35 particles with the Gaussian core exp(−4r²) in a periodic 3D cell

35 identical classical particles lie in a periodic cell of volume 35, which is a cube. They and their images interact by v(r) = exp(−4r²). Enclose e₀, the least value of the energy per particle e.

Bounds are rounded outwards (lower ones down, upper ones up). Gaps come from the printed bounds.

The edges are 3.271, 3.271, 3.271, and the wave exp(2πik·x) with indices (n₁ n₂ n₃) has k² = q/10.7, where q = n₁² + n₂² + n₃². Take Ewald's split v = s + w with s = v and w = 0, as this Gaussian is narrow, and let a hat denote the Fourier transform. Then e = b + ½ Σ s(r) + ½ Σ m ŵ(k). The first sum is over a particle's partners and images, averaged over particles, and the second over k ≠ 0, with m = |Σ exp(2πik·x)|²/1225. The constant is b = [ŵ(0) − w(0)]/2 = 0. Both sums are nonnegative, so e₀ ≥ 0.

A Bravais lattice fits if its reciprocal basis has integer indices with determinant ±35. The best found are:
basis | q | first three r (partners) | ½ Σ s | e, at most
(3 0 −2) (0 2 −3) (2 3 0) | 13, 13, 13 | 1.078 (6), 1.133 (2), 1.261 (6) | 0.0399 | 0.0399
(3 −1 1) (0 3 −2) (2 −1 −3) | 11, 13, 14 | 1.015 (2), 1.098 (2), 1.133 (2) | 0.0423 | 0.0423
(2 2 1) (1 2 −3) (3 −1 −2) | 9, 14, 14 | 1.011 (2), 1.032 (2), 1.045 (2) | 0.05113 | 0.0512
(1 0 3) (3 −1 −1) (2 3 1) | 10, 11, 14 | 0.98 (2), 1.002 (2), 1.145 (4) | 0.05215 | 0.0522
None of 304 numerical descents beats the first.

Following Delsarte and Yudin, move a function g(x) = Σ g_k cos(2πk·x)/35 from the first sum to the second. Both stay nonnegative if g lies below s summed over images and g_k ≥ −ŵ(k), and the bound rises by [g₀ − g(0)]/2. Linear programs find g, and Taylor bounds on boxes prove the inequality. Gaps are relative to the 0.0399 between b and the upper bound. The relaxed (dual) optimum can give an unused wave an impossible m ≤ −0.002, and the first with k² < 5.5 is named.
q up to | waves | lower bound | gap | violated | seconds
3 | 26 | 0.0029 | 93% | m(2 0 0) = −0.78 | 0.1
6 | 80 | 0.0285 | 29% | m(2 2 0) = −0.15 | 0.3
13 | 202 | 0.0362 | 9.3% | m(4 1 1) = −0.18 | 0.4
26 | 586 | 0.0368 | 7.8% | m(3 3 3) = −0.25 | 1.4
38 | 1020 | 0.0370 | 7.3% | m(4 4 3) = −0.014 | 7.8
52 | 1574 | 0.0370 | 7.3% | m(5 5 2) = −0.0088 | 7.3
So 0.0370 ≤ e₀ ≤ 0.0399.

Some waves of the best certificate, with m averaged over those related by symmetry (uncertified; 0 means zero within the solvers' tolerance):
indices | number | q | k | g_k | m, relaxed | m, trial
(1 0 0) | 6 | 1 | 0.306 | 0.193 | 0 | 0
(1 1 0) | 12 | 2 | 0.432 | 0.139 | 0 | 0
(1 1 1) | 8 | 3 | 0.530 | 0.0973 | 0 | 0
(2 0 0) | 6 | 4 | 0.611 | 0.0679 | 0 | 0
(2 1 0) | 24 | 5 | 0.684 | 0.0454 | 0 | 0
(2 1 1) | 24 | 6 | 0.749 | 0.0293 | 0 | 0
(2 2 0) | 12 | 8 | 0.865 | 0.0114 | 0 | 0
(2 2 1) | 24 | 9 | 0.917 | 0.00632 | 0 | 0
(3 0 0) | 6 | 9 | 0.917 | 0.00598 | 0 | 0
(3 1 0) | 24 | 10 | 0.967 | 0.0030 | 0 | 0
(3 1 1) | 24 | 11 | 1.014 | 0.0012 | 0 | 0
(2 2 2) | 8 | 12 | 1.059 | 0.00058 | 0 | 0
(3 2 0) | 24 | 13 | 1.102 | 0 | 0.15 | 0.25
(3 2 1) | 48 | 14 | 1.144 | 0 | 0.16 | 0.13
(4 0 0) | 6 | 16 | 1.223 | 0 | 0.34 | 0
(3 2 2) | 24 | 17 | 1.260 | 0.00029 | 0 | 0
(4 1 0) | 24 | 17 | 1.260 | 0 | 0.0070 | 0
(3 3 0) | 12 | 18 | 1.297 | 0 | 0.0021 | 0
(4 1 1) | 24 | 18 | 1.297 | 0.00020 | 0 | 0
(5 1 1) | 24 | 27 | 1.589 | 0.00027 | 0 | 0.25
Over all waves, and from unrounded values, the trial's ½ Σ (ŵ + g_k) m is 32% of the gap, with 29% from (5 1 1), and its pairs' s − g is the rest.

The infinite fcc crystal has e = 0.0390. That lies within the enclosure, so no frustration is proved.